The order of the low levels of two electrons on four charges 3/4 (regular tetrahedron, R = 2.5 bohr)

Two electrons move in the continuum around fixed point charges: X(1), X(2), X(3) and X(4) form a regular tetrahedron of edge R, where R = 2.5. In atomic units Ĥ = h₁ + h₂ + 1/r₁₂, with h = −∇²/2 − (3/4)/r_X(1) − (3/4)/r_X(2) − (3/4)/r_X(3) − (3/4)/r_X(4). Energies omit the Coulomb energy among the centres, 6·(9/16)/2.5 = 1.35. The point group is Td, with X(1) at (0.88, 0.88, 0.88), X(2) at (−0.88, −0.88, 0.88), X(3) at (0.88, −0.88, −0.88) and X(4) at (−0.88, 0.88, −0.88). Levels are numbered 1¹A₁, 2¹A₁, … in each sector. How much of their order can be proved?

Bounds are rounded outwards (lower ones down, upper ones up). Gaps come from the printed numbers.

The states of h below −0.229 are counted by the eigenvalues above 1 of its Birman–Schwinger kernel. Expanding that in 1540 Sturmians, with a bound on the rest, shows that eigenvalue number 30 is at most 0.93, so there are only 29: 4×a₁ + 6×t₂ + 2×e + t₁. Gaussian orbitals |i⟩ approximate those, and 2×a₁ + 2×t₂ + e more allow for correlation. Bounds on their residuals prove h ≥ Σ eᵢ|i⟩⟨i| − 0.229(1 − P), where P projects on all 39. These are the main ones used below, with their radius about the centre of charge and their e:

orbital | √⟨r²⟩ | e
1a₁ | 1.75 | −1.3773
1t₂ | 2.41 | −0.9102
2a₁ | 4.05 | −0.5858
2t₂ | 3.83 | −0.5034
1e | 4.0 | −0.4738

Without repulsion a configuration has its bare energy, the sum of its e. A state with an electron outside P is only known to lie above −1.3773 − 0.229 = −1.6063, a ceiling on every bound from these orbitals. Bazley's projection restores part of the repulsion: by Cauchy–Schwarz, 1/r₁₂ is at least the operator that is (Q r₁₂ Q)⁻¹ on a set Q of configurations and 0 elsewhere, so that replacement lowers every level. Here Q holds all 1521 products, and the true Ĥ in the same space gives upper bounds (40 s). Each gap is relative to the level's distance below the one-electron ion at −1.377.

level | leading configuration (uncertified) | its bare energy | lower | upper | gap
1¹A₁ | (1a₁)² 94% | −1.3773 − 1.3773 = −2.7546 | −2.271 | −2.259 | 1.4%
1³T₂ | 1a₁ 1t₂ 97% | −1.3773 − 0.9102 = −2.2875 | −1.945 | −1.941 | 0.71%
1¹T₂ | 1a₁ 1t₂ 86% | −1.3773 − 0.9102 = −2.2875 | −1.840 | −1.826 | 3.1%
1³A₁ | 1a₁ 2a₁ 92% | −1.3773 − 0.5858 = −1.9631 | −1.713 | −1.710 | 0.90%
2¹A₁ | 1a₁ 2a₁ 78% | −1.3773 − 0.5858 = −1.9631 | −1.684 | −1.677 | 2.3%
2¹T₂ | 1a₁ 2t₂ 75% | −1.3773 − 0.5034 = −1.8807 | −1.629 | −1.624 | 2.0%
2³T₂ | 1a₁ 2t₂ 75% | −1.3773 − 0.5034 = −1.8807 | −1.624 | −1.619 | 2.1%
1¹E | 1a₁ 1e 77% | −1.3773 − 0.4738 = −1.8511 | −1.613 | −1.608 | 2.2%

The same calculation puts every other level at −1.607 or above, so exactly 2·1 + 1·2 + 3·3 + 2·9 = 31 states lie lower, counting each level's spin and spatial degeneracy. The proved order is 1¹A₁ < 1³T₂ < 1¹T₂ < 1³A₁ < 2¹A₁ < {2¹T₂, 2³T₂} < 1¹E, with overlapping enclosures in braces.

Separate Temple–Lehmann bounds with correlated Gaussians narrow 1¹A₁ to [−2.26108133, −2.26107709], 1³T₂ to [−1.9415967, −1.9415821], 1¹T₂ to [−1.8292085, −1.8291337] and 2¹A₁ to [−1.67889, −1.67852].

Where one configuration makes up at least half of both a triplet and a singlet of the same symmetry, the best of these enclosures test Hund's rule. The means are those of the pure configuration in each spin:

configuration | levels | ⟨r₁₂⟩ | ⟨1/r₁₂⟩ | singlet − triplet | lower level
1a₁ 1t₂ | 1³T₂, 1¹T₂ | 3.12, 2.38 | 0.366, 0.551 | [0.1123736, 0.1124630] | triplet
1a₁ 2a₁ | 1³A₁, 2¹A₁ | 4.16, 4.05 | 0.278, 0.343 | [0.03111, 0.03448] | triplet
1a₁ 2t₂ | 2³T₂, 2¹T₂ | 3.94, 3.89 | 0.298, 0.327 | [−0.010, 0.000] | undecided